Three strictly correlated electrons in a dot of 12 squares

In the continuous plane, the density ρ is constant on unit squares, listed with their lowest corners: A (2,0) 0.2, B (3,0) 0.1, C (0,1) 0.1, D (1,1) 0.2, E (2,1) 0.7, F (3,1) 0.3, G (1,2) 0.1, H (2,2) 0.2, J (3,2) 0.3, K (4,2) 0.6, L (1,3) 0.1, M (2,3) 0.1. Pairs at distance d repel with w = 1/d. V is the least mean repulsion of any plan, a joint distribution of the 3 positions with density ρ.

Bounds on V are rounded outwards (lower ones down, upper ones up). Gaps come from the printed numbers.

With ∫rρ = (8.8, 5.8) and ∫r²ρ = 42.600, the mean d² of a pair is at most (42.600 − 111.08/3) ≈ 5.573, which would need a fixed centre of mass. As w is falling and convex in d², V ≥ 1.270.

A plan on cell centres becomes a continuous one, with the same distances, when all particles slide together across their cells. This one gives V ≤ 1.659:
probability | cells | d² | repulsion, rounded
0.1 | AEJ | 1, 5, 2 | 1.000 + 0.447 + 0.707 = 2.154
0.1 | AHK | 4, 8, 4 | 0.500 + 0.354 + 0.500 = 1.354
0.1 | BEJ | 2, 4, 2 | 0.707 + 0.500 + 0.707 = 1.914
0.1 | CEJ | 4, 10, 2 | 0.500 + 0.316 + 0.707 = 1.523
0.2 | DFK | 4, 10, 2 | 0.500 + 0.316 + 0.707 = 1.523
0.1 | EFM | 1, 4, 5 | 1.000 + 0.500 + 0.447 = 1.947
0.1 | EGK | 2, 5, 9 | 0.707 + 0.447 + 0.333 = 1.487
0.1 | EHK | 1, 5, 4 | 1.000 + 0.447 + 0.500 = 1.947
0.1 | EKL | 5, 5, 10 | 0.447 + 0.447 + 0.316 = 1.210

For a lower bound, take any plan and round each coordinate up or down at random, independently and without bias, to a mesh of spacing h. That adds a variance of h²/6 on average, so if w″ ≤ κ the repulsion rises by at most κh²/6 for each pair and axis, or κh² in all. Lowering 1/d to (3c² − d²)/(2c³) for d < c makes κ = 2/c³. Whatever the plan, each cell's weight goes equally to its corners, giving node occupations m. So for any potential u on the nodes, the rounded plan costs at least the mesh bound, Σmu + min(repulsion − Σu), minimized over all their configurations. For h = 1 and c = 2.2, with an optimal u rounded:
y = 0, x = 2, 3, 4: m = 0.05, 0.075, 0.025; u = 0.215, 0.291, 0.215
y = 1, x = 0, 1, 2, 3, 4: m = 0.025, 0.075, 0.275, 0.325, 0.1; u = 0, 0.214, 0.469, 0.563, 0.467
y = 2, x = 0, 1, 2, 3, 4, 5: m = 0.025, 0.1, 0.3, 0.375, 0.3, 0.15; u = 0.034, 0.278, 0.55, 0.691, 0.561, 0.289
y = 3, x = 1, 2, 3, 4, 5: m = 0.05, 0.125, 0.15, 0.225, 0.15; u = 0.202, 0.426, 0.52, 0.437, 0.212
y = 4, x = 1, 2, 3: m = 0.025, 0.05, 0.025; u = 0.075, 0.172, 0.249
Rounded down, Σmu is 1.3652 and the minimum is −0.0684, with particles at (2, 1), (4, 2) and (3, 4).

Finer meshes, with upper bounds from sliding plans across cells of side h (the best of which stands for V in gap/V), give
h | nodes | c | mesh bound | κh², rounded up | V ≥ | V ≤ | gap/V | time
1 | 22 | 2.2 | 1.296 | 0.188 | 1.108 | 1.659 | 38% | 0.02 s
1/2 | 67 | 1.9 | 1.385 | 0.073 | 1.312 | 1.490 | 12% | 0.09 s
1/3 | 136 | 1.8 | 1.409 | 0.039 | 1.370 | 1.471 | 6.9% | 0.4 s
1/4 | 229 | 1.7 | 1.426 | 0.026 | 1.400 | 1.464 | 4.4% | 1 s
1/6 | 487 | 1.7 | 1.429 | 0.012 | 1.417 | 1.459 | 2.9% | 15 s

Averages over the finest plan (uncertified):
one electron in | the others' centre | nearest neighbour
A, around (2.5, 0.5) | (3.3, 2.3) | 1.7
B, around (3.5, 0.5) | (2.9, 2.2) | 1.9
C, around (0.5, 1.5) | (3.4, 2.0) | 2.3
D, around (1.5, 1.5) | (3.7, 2.2) | 1.8
E, around (2.5, 1.5) | (3.1, 2.2) | 1.7
F, around (3.5, 1.5) | (2.7, 2.3) | 1.6
G, around (1.5, 2.5) | (3.5, 1.8) | 1.9
H, around (2.5, 2.5) | (3.5, 1.6) | 1.7
J, around (3.5, 2.5) | (2.5, 1.5) | 1.7
K, around (4.5, 2.5) | (2.3, 1.6) | 2.0
L, around (1.5, 3.5) | (3.1, 1.7) | 2.3
M, around (2.5, 3.5) | (3.0, 1.5) | 2.1